A ferromagnet with one antiferromagnetic bond on a graph of six sites and nine bonds

For spins ½, Dᵢⱼ = 1/4 − Sᵢ·Sⱼ projects a pair on its singlet. Up to which K is the polarized state, of energy 0, a ground state?
  (a) H = D₁₂ + D₁₃ + D₂₄ + 2D₃₄ + 2D₃₅ + 2D₃₆ + 2D₄₆ + 4D₅₆ − K·D₄₅
  (b) H = 2D₁₂ + 3D₂₄ + 2D₃₄ + D₃₅ + D₃₆ + D₄₅ + D₄₆ + 3D₅₆ − K·D₁₃
  (c) H = 3D₁₂ + 2D₁₃ + 3D₃₄ + 2D₃₅ + 2D₃₆ + 2D₄₅ + 2D₄₆ + 4D₅₆ − K·D₂₄
  (d) H = 3D₁₂ + 3D₁₃ + 3D₂₄ + 2D₃₄ + D₃₆ + D₄₅ + 2D₄₆ + 3D₅₆ − K·D₃₅

Bounds are rounded outwards (lower ones down, upper ones up).

(a) By the octopus inequality of Caputo, Liggett and Richthammer, a star of positive couplings obeys Σᵢ JᵢDₖᵢ ≥ Σ JᵢJⱼDᵢⱼ/ΣJ, summed over the pairs of its ends, just as a star of conductances equals a mesh. Remove sites 1, 2, 3 and 6 in turn:
  D₁₂ + D₁₃ ≥ (1/2)D₂₃
  (1/2)D₂₃ + D₂₄ ≥ (1/3)D₃₄, making (7/3)D₃₄
  (7/3)D₃₄ + 2D₃₅ + 2D₃₆ ≥ (14/19)D₄₅ + (14/19)D₄₆ + (12/19)D₅₆, making (52/19)D₄₆ and (88/19)D₅₆
  (52/19)D₄₆ + (88/19)D₅₆ ≥ (1144/665)D₄₅, making (86/35)D₄₅
So H ≥ (86/35 − K)D₄₅, whatever the number of flipped spins.

One flipped spin with amplitudes cᵢ has 2⟨ψ|Dᵢⱼ|ψ⟩ = (cᵢ − cⱼ)². Take the network's voltages, in reverse order: c₄ = 35, c₅ = 0,
  c₆ = (13c₄ + 22c₅)/35 = 13
  c₃ = (7c₄ + 6c₅ + 6c₆)/19 = 17
  c₂ = (2c₄ + c₃)/3 = 29
  c₁ = (c₂ + c₃)/2 = 23
Then 2⟨ψ|H|ψ⟩ = 6² + 6² + 6² + 2·18² + 2·17² + 2·4² + 2·22² + 4·13² − 35²K = 3010 − 1225K. The threshold is exactly K = 86/35 ≈ 2.4571.

Subtracting the mean of c leaves this unchanged, and makes the squared norm 3053 − 117²/6 = 1543/2. At K = 3, then, the ground-state energy is at least 86/35 − 3 = −19/35 ≥ −0.5429 and at most (3010 − 3675)/(2·(1543/2)) = −665/1543 ≤ −0.4309. Numerically (uncertified) it is −0.465.

(b) Remove sites 2, 5, 6 and 4 in turn:
  2D₁₂ + 3D₂₄ ≥ (6/5)D₁₄
  D₃₅ + D₄₅ + 3D₅₆ ≥ (1/5)D₃₄ + (3/5)D₃₆ + (3/5)D₄₆, making (11/5)D₃₄, (8/5)D₃₆ and (8/5)D₄₆
  (8/5)D₃₆ + (8/5)D₄₆ ≥ (4/5)D₃₄, making 3D₃₄
  (6/5)D₁₄ + 3D₃₄ ≥ (6/7)D₁₃
So H ≥ (6/7 − K)D₁₃.

The voltages are c₁ = 7, c₃ = 0,
  c₄ = (5c₃ + 2c₁)/7 = 2
  c₆ = (c₃ + c₄)/2 = 1
  c₅ = (c₃ + c₄ + 3c₆)/5 = 1
  c₂ = (2c₁ + 3c₄)/5 = 4
Then 2⟨ψ|H|ψ⟩ = 2·3² + 3·2² + 2·2² + 1² + 1² + 1² + 1² − 7²K = 42 − 49K. The threshold is exactly K = 6/7 ≈ 0.8571.

The squared norm becomes 71 − 15²/6 = 67/2. At K = 1, then, the ground-state energy is at least 6/7 − 1 = −1/7 ≥ −0.1429 and at most (42 − 49)/(2·(67/2)) = −7/67 ≤ −0.1044. Numerically it is −0.106.

(c) Remove sites 1, 5, 6 and 3 in turn:
  3D₁₂ + 2D₁₃ ≥ (6/5)D₂₃
  2D₃₅ + 2D₄₅ + 4D₅₆ ≥ (1/2)D₃₄ + D₃₆ + D₄₆, making (7/2)D₃₄, 3D₃₆ and 3D₄₆
  3D₃₆ + 3D₄₆ ≥ (3/2)D₃₄, making 5D₃₄
  (6/5)D₂₃ + 5D₃₄ ≥ (30/31)D₂₄
So H ≥ (30/31 − K)D₂₄.

The voltages are c₂ = 31, c₄ = 0,
  c₃ = (25c₄ + 6c₂)/31 = 6
  c₆ = (c₃ + c₄)/2 = 3
  c₅ = (c₃ + c₄ + 2c₆)/4 = 3
  c₁ = (3c₂ + 2c₃)/5 = 21
Then 2⟨ψ|H|ψ⟩ = 3·10² + 2·15² + 3·6² + 2·3² + 2·3² + 2·3² + 2·3² − 31²K = 930 − 961K. The threshold is exactly K = 30/31 ≈ 0.9677.

The squared norm becomes 1456 − 64²/6 = 2320/3. At K = 1, then, the ground-state energy is at least 30/31 − 1 = −1/31 ≥ −0.0323 and at most (930 − 961)/(2·(2320/3)) = −93/4640 ≤ −0.0200. Numerically it is −0.0201.

(d) Remove sites 1, 2, 4 and 6 in turn:
  3D₁₂ + 3D₁₃ ≥ (3/2)D₂₃
  (3/2)D₂₃ + 3D₂₄ ≥ D₃₄, making 3D₃₄
  3D₃₄ + D₄₅ + 2D₄₆ ≥ (1/2)D₃₅ + D₃₆ + (1/3)D₅₆, making 2D₃₆ and (10/3)D₅₆
  2D₃₆ + (10/3)D₅₆ ≥ (5/4)D₃₅, making (7/4)D₃₅
So H ≥ (7/4 − K)D₃₅.

The voltages are c₃ = 8, c₅ = 0,
  c₆ = (3c₃ + 5c₅)/8 = 3
  c₄ = (3c₃ + c₅ + 2c₆)/6 = 5
  c₂ = (2c₄ + c₃)/3 = 6
  c₁ = (c₂ + c₃)/2 = 7
Then 2⟨ψ|H|ψ⟩ = 3·1² + 3·1² + 3·1² + 2·3² + 5² + 5² + 2·2² + 3·3² − 8²K = 112 − 64K. The threshold is exactly K = 7/4 = 1.75.

The squared norm becomes 183 − 29²/6 = 257/6. At K = 2, then, the ground-state energy is at least 7/4 − 2 = −1/4 = −0.25 and at most (112 − 128)/(2·(257/6)) = −48/257 ≤ −0.1867. Numerically it is −0.191.